8 repelling beads joined by 12 springs

Classical beads a to h move in a plane. Each of the springs ab, af, ag, bc, bg, cd, ch, de, dh, ef, eh, fg has the energy r²/2, and each of the 28 pairs of beads adds 1/r, r being their distance. Springs can cross. Enclose the lowest energy E₀.

Bounds are rounded outwards (lower ones down, upper ones up), the best c down, and energies in other dimensions up. Unless stated otherwise, gaps come from the printed bounds.

For any w > 0, 1/r ≥ m(w) − wr²/2 with m = (3/2)w^(1/3), and equality at w = 1/r³. Giving each pair a weight w leaves Σ m(w) plus a quadratic form in the positions, with the matrix Ω = L − L(w), where L is the springs' graph Laplacian and L(w) that of the weights. So Ω ⪰ 0 proves E₀ ≥ Σ m(w).

Equal weights. The degrees are 3, 3, 3, 3, 3, 3, 3, 3, and det(λ − L) = λ(λ − 2)(λ − 4)⁴(λ² − 6λ + 4). Its lowest nonzero root, 0.76393, must cover the eigenvalue 8w of L(w), so w = 0.09549 (rounded down) and E₀ ≥ 19.19.

Paths. There are 12, 10, 6 pairs at graph distances D = 1, 2, 3. Try w = c/D³. By Cauchy–Schwarz a pair's r² is at most D times the sum of r² along a shortest path, so it loads each spring there by c/D², shared equally among such paths. The loads, divided by c, are
bc ef: 1 + 4/4 + 3/9 = 2.3333
ab af bg cd ch de eh fg: 1 + (3/2)/4 + (3/2)/9 = 1.5417
ag dh: 1
Loads up to 1 keep Ω ⪰ 0, so c ≈ 0.4286. The unrounded c gives m ≈ 1.1309, 0.5655, 0.3770 and E₀ ≥ 21.48. Testing Ω directly allows c = 0.5589, for 23.47.

Free weights. E is convex in the Gram matrix of the beads, so its minimum in 7 dimensions is easy to find, and its unrounded distances give the best w, here rounded down.
pairs | D | r | w | m | r in 2D
ab af bg cd ch de eh fg | 1 | 1.179 | 0.61 | 1.2721 | 0.96–1.45
ag dh | 1 | 0.922 | 1.27 | 1.6244 | 0.80
bc ef | 1 | 1.472 | 0.313 | 1.0184 | 1.44
ac ae bd bh cg df eg fh | 2 | 2.373 | 0.0748 | 0.6320 | 2.37–2.61
bf ce | 2 | 1.650 | 0.222 | 0.9083 | 1.47
ad ah dg gh | 3 | 2.954 | 0.0387 | 0.5074 | 3.25–3.34
be cf | 3 | 2.212 | 0.0924 | 0.6781 | 2.06
Ω has the diagonal 0.283, 1.003, 1.003, 0.283, 1.003, 1.003, 0.283, 0.283, and exact elimination finds only the positive pivots 0.283, 0.466, 0.251, 0.01, 0.05, 0.006, 0.0007. So E₀ ≥ 25.72. Weights of 14 digits (<0.01 s) give 25.73, and with the best of 150 descents in 2D,
25.73 ≤ E₀ ≤ 26.35.

Relative to the upper bound, the gap is 27% with equal weights, 18% with paths, 11% with the best c and 2.4% with free weights. The relaxed optimum spans 4 dimensions (numerically), with Σx² = 10.5, 2.72, 0.425, 0.425 along its principal axes. The trial has Σx² = 12.6, 2.80. Of the gap, from unrounded values, 6.8% is the quadratic form Ω, and the tangents lose 93.2%, led by the rows of ab (70.7%), ag (9.5%) and ad (4.2%). The best energies found in 1D (30.43) and in 3D (25.74) obey the same bound.